Two-electron density-matrix bounds for ClAlP, (7e, 7o)

The model geometry is linear, with these bond lengths in Å: Al–P 2.15; Al–Cl 2.09. H is the Coulomb Hamiltonian of 7 electrons in the 7 natural orbitals of a ²B₂ CASSCF/cc-pVDZ solution, with 19 inner orbitals (11 a₁, 4 b₁, 4 b₂) kept full. This finite model is defined by its integrals in double precision, and its lower bounds say nothing about the continuum.

Orbitals (C2v labels; main atomic weights; outer means beyond the valence shells):
1 (a₁): σ(Al–P); P 3s 67%, Al 3p 12%
2 (b₁): π(Al–P); P 3p 75%, Al 3p 24%
3 (a₁): σ(Al–P); P 3p 55%, Al 3s 23%
4 (b₂): π(Al–P); P 3p 82%, Al 3p 15%
5 (b₁): π*(Al–P); Al 3p 56%, P 3p 24%, non-valence 18%
6 (a₁): σ*(Al–P); Al 3s 41%, P 3p 38%, non-valence 13%
7 (b₂): partly outer π

The determinant Φ with occupations |2221000⟩ and unpaired spins up lies at −1042.1822 hartree. E is H's lowest doublet eigenvalue, in millihartree (mEh) from there, and −E will be called the correlation energy. How closely does each positivity condition bound E, and what does it forbid?

Energy bounds are rounded outwards (lower ones down, upper ones up). The gaps and percentages that follow come from the printed numbers, and are rounded down where marked ≥.

⟨H⟩ is linear in the one- and two-electron density matrices (the moments), so its minimum under conditions that every state obeys is a lower bound, here certified in interval arithmetic. The minimizing moments are called the optimum. With annihilators a, occupations n = a†a and their total N, ⟨B†B⟩ ≥ 0 for any linear combination B of monomials aa (D), a†a† (Q) or a†a (G). For aaa (T1) or a†aa (T2), the three-electron terms cancel in ⟨B†B + BB†⟩ ≥ 0. With S_z = S = 1/2, the sum rules are ⟨X(N↑ − 4)⟩ = ⟨X(N↓ − 3)⟩ = ⟨XS₊⟩ = 0 for X = 1 or a†a. They fix 6 ↑↑, 12 ↑↓ and 3 ↓↓ electron pairs, and 3, 12 and 6 hole pairs. The 503 distinct moments fill blocks of these sizes.
operators | A₁ | A₂ | B₁ | B₂
D, Q, ΔS_z = 0 | 17 | 8 | 12 | 12
D, Q, ΔS_z = ±1 | 5 | 4 | 6 | 6
G, ΔS_z = 0 | 34 | 16 | 24 | 24
G, ΔS_z = ±1 | 17 | 8 | 12 | 12
T1, ΔS_z = ±1/2 | 39 | 36 | 36 | 36
T1, ΔS_z = ±3/2 | 7 | 12 | 8 | 8
T2, ΔS_z = ±1/2 | 138 | 108 | 122 | 122
T2, ΔS_z = ±3/2 | 39 | 36 | 36 | 36

H couples Φ by V = 117 mEh to a function with occupations |2111110⟩ that lies Δ = 774 above it, so those two alone reach about Δ/2 − √(V² + Δ²/4) = −17. Full CI (196 ²B₂ functions) gives a state Ψ with the leading weights |2221000⟩ 0.937, |2111110⟩ 0.014, |2021200⟩ 0.010, |2201020⟩ 0.0069, |2210011⟩ 0.0055, |2120101⟩ 0.0055 and occupations 1.989, 1.954, 1.942, 0.994, 0.053, 0.041, 0.027. Another doublet lies only about 6.6 mEh higher, so an optimum may resemble a mixture of states more than Ψ. Ψ proves E ≤ −58.493 and is numerically exact, so a lower bound's gap to that is its own slack. Among cheaper upper bounds, CISD (44 functions) gives −55.5, CISDT (115 functions) gives −56.50 and CISDTQ (177 functions) gives −58.448, with excitations counted by orbital occupations.

In the ladder, Pauli caps each spin orbital at one electron. An eigenvalue is the least value of a condition's mean square over B with coefficients of norm 1, and the last column has those below −10⁻⁵ of the next two conditions, at each optimum.
conditions | E ≥ | gap | gap over −E | seconds | eigenvalues
D | −2206 | 2147.507 | 3671% | 0.08 | Q −2.4, G −8.5
D+Pauli | −1389 | 1330.507 | 2275% | 0.08 | Q −1.0, G −4.3
DQ | −320 | 261.507 | 447% | 0.09 | G −0.95, T1 −0.26
DG | −82.0 | 23.507 | 40% | 0.1 | Q −0.041, T1 −0.038
DQG | −70.56 | 12.067 | 21% | 0.2 | T1 −0.014, T2 −0.021
DQG+T1 | −63.37 | 4.877 | 8.3% | 0.3 | T2 −0.0039
DQG+T2 | −58.947 | 0.454 | 0.78% | 2.1 | T1 −0.00033
DQG+T1+T2 | −58.940 | 0.447 | 0.76% | 2.4 | –

D alone lets orbital 3 [σ(Al–P)] hold 3.29 electrons, and Pauli closes 38% of the D gap.

The D+Pauli optimum violates Q, for example on orbitals 1, 3 [σ(Al–P)]. Take B₁ = a†₁↑a†₁↓ and B₂ = a†₃↑a†₃↓.
rounded mean of | Ψ | D+Pauli
B₁†B₁ = (1−n₁↑)(1−n₁↓) = 1 − n₁↑ − n₁↓ + n₁↑n₁↓ | 0.002 | 0.640
B₂†B₂ = (1−n₃↑)(1−n₃↓) = 1 − n₃↑ − n₃↓ + n₃↑n₃↓ | 0.016 | 0.528
B₁†B₂ = a₁↓a₁↑a†₃↑a†₃↓ = a†₃↑a†₃↓a₁↓a₁↑ | 0.005 | −1.565
In the last column the cross term's size exceeds the Cauchy–Schwarz limit √(0.640×0.528) = 0.581. For B = B₁ + B₂, ⟨B†B⟩ = 0.640 + 0.528 − 2×1.565 = −1.962, against 0.028 in Ψ. In all, Q closes 80% of the D+Pauli gap. Imposing this 2×2 block alone gives E ≥ −1298, or 8.5% of the gain from Q. All of Q on these 2 orbitals gives E ≥ −1195, or 18% of that gain.

The DQ optimum violates G, for example on orbitals 1, 3 [σ(Al–P)]. For B = a†₁↓a₃↓, B†B = (1−n₁↓)n₃↓ = n₃↓ − n₁↓n₃↓ has the mean 0.007 in Ψ, but −0.089 in that optimum. In all, G closes 95% of the DQ gap. Imposing this inequality alone gives E ≥ −318, or 0.8% of the gain from G. All of G on these 2 orbitals gives E ≥ −315, or 2.0% of that gain.

The DG optimum violates Q, for example on orbitals 2, 4 [π(Al–P)]. For B = a†₂↑a†₄↑, B†B = (1−n₂↑)(1−n₄↑) = 1 − n₂↑ − n₄↑ + n₂↑n₄↑ has the mean 0.002 in Ψ, but −0.005 in that optimum. In all, Q closes 49% of the DG gap. Imposing this inequality alone gains next to nothing. All of Q on these 2 orbitals gains next to nothing.

The DQG optimum violates T1, for example on orbitals 2 [π(Al–P)] and 5 [π*(Al–P)]. For B = a₅↑a₂↓a₂↑ (braces are anticommutators), {B†, B} = n₂↑n₂↓n₅↑ + (1−n₂↑)(1−n₂↓)(1−n₅↑) = 1 − n₂↑ − n₂↓ − n₅↑ + n₂↑n₂↓ + n₂↑n₅↑ + n₂↓n₅↑ has the mean 0.005 in Ψ, but −0.006 in that optimum. In all, T1 closes 60% of the DQG gap. Imposing this inequality alone gives E ≥ −70.51, or 0.7% of the gain from T1. All of T1 on these 2 orbitals gives E ≥ −70.51, or 0.7% of that gain.

The DQG optimum violates T2, for example on orbitals 2, 4 [π(Al–P)], 5 [π*(Al–P)] and 7 [partly outer π]. Take B₁ = a†₄↑a₅↓a₄↓ and B₂ = a†₇↑a₄↓a₂↓.
rounded mean of | Ψ | DQG
{B₁†, B₁} = (1−n₄↑)n₄↓n₅↓ + n₄↑(1−n₄↓)(1−n₅↓) = n₄↑ − n₄↑n₄↓ − n₄↑n₅↓ + n₄↓n₅↓ | 0.958 | 0.770
{B₂†, B₂} = n₂↓n₄↓(1−n₇↑) + (1−n₂↓)(1−n₄↓)n₇↑ | 0.006 | −0.002
{B₁†, B₂} = [n₄↓ + (1−n₄↓)]a†₅↓a†₇↑a₄↑a₂↓ = a†₅↓a†₇↑a₄↑a₂↓ | −0.060 | −0.062
The last column's −0.002 for B₂ is already impossible, and the cross term makes it worse. For B = B₁ + 8B₂, ⟨B†B + BB†⟩ = 0.770 − 64×0.002 − 16×0.062 = −0.350, against 0.382 in Ψ. In all, T2 closes 96% of the DQG gap. Imposing this 2×2 block alone gives E ≥ −70.48, or 0.7% of the gain from T2. All of T2 on these 4 orbitals gives E ≥ −69.41, or 9.9% of that gain.

The DQG+T1 optimum violates T2, for example on orbitals 1, 3 [σ(Al–P)], 4 [π(Al–P)] and 7 [partly outer π]. Take B₁ = a†₇↑a₃↓a₁↓ and B₂ = a†₁↑a₄↓a₁↓.
rounded mean of | Ψ | DQG+T1
{B₁†, B₁} = n₁↓n₃↓(1−n₇↑) + (1−n₁↓)(1−n₃↓)n₇↑ = n₇↑ + n₁↓n₃↓ − n₁↓n₇↑ − n₃↓n₇↑ | 0.9575 | 0.9550
{B₂†, B₂} = (1−n₁↑)n₁↓n₄↓ + n₁↑(1−n₁↓)(1−n₄↓) | 0.0019 | 0.0003
{B₁†, B₂} = [n₁↓ + (1−n₁↓)]a†₁↑a†₃↓a₇↑a₄↓ = a†₁↑a†₃↓a₇↑a₄↓ | 0.0321 | 0.0323
In the last column the cross term's size exceeds the Cauchy–Schwarz limit √(0.9550×0.0003) = 0.0169. For B = B₁ − 20B₂, ⟨B†B + BB†⟩ = 0.9550 + 400×0.0003 − 40×0.0323 = −0.2170, against 0.4335 in Ψ. In all, T2 closes 91% of the DQG+T1 gap. Imposing this 2×2 block alone gives E ≥ −63.35, or 0.5% of the gain from T2. All of T2 on these 4 orbitals gives E ≥ −63.32, or 1.1% of that gain.

The optima's moments, here and above, are uncertified. In this selection, n with no arrow counts both spins, and S is an orbital's spin.
rounded mean of | Ψ | DQG+T1+T2 | DQG+T1 | DQG | DQ
n₁ | 1.989 | 1.989 | 1.986 | 1.977 | 1.828
n₂ | 1.954 | 1.941 | 1.812 | 1.743 | 1.444
n₃ | 1.942 | 1.940 | 1.935 | 1.931 | 1.600
n₄ | 0.994 | 1.006 | 1.129 | 1.194 | 1.365
n₅ | 0.053 | 0.054 | 0.056 | 0.063 | 0.284
n₆ | 0.041 | 0.042 | 0.049 | 0.053 | 0.239
n₇ | 0.027 | 0.028 | 0.033 | 0.039 | 0.241
a†₅↑a†₅↓a₂↓a₂↑ | −0.103 | −0.103 | −0.100 | −0.098 | −0.311
a†₆↑a†₆↓a₃↓a₃↑ | −0.084 | −0.084 | −0.088 | −0.065 | −0.337
a†₇↑a†₇↓a₃↓a₃↑ | −0.064 | −0.065 | −0.070 | −0.081 | −0.213
S₃·S₆ | −0.013 | −0.013 | −0.014 | −0.016 | −0.003
S₂·S₅ | −0.013 | −0.012 | −0.010 | −0.010 | 0.033

So −58.940 ≤ E ≤ −58.493. CISD provably holds at least 55.5/70.56 ≥ 78.6% of the correlation energy by DQG, and 55.5/58.940 ≥ 94.1% by DQG+T1+T2.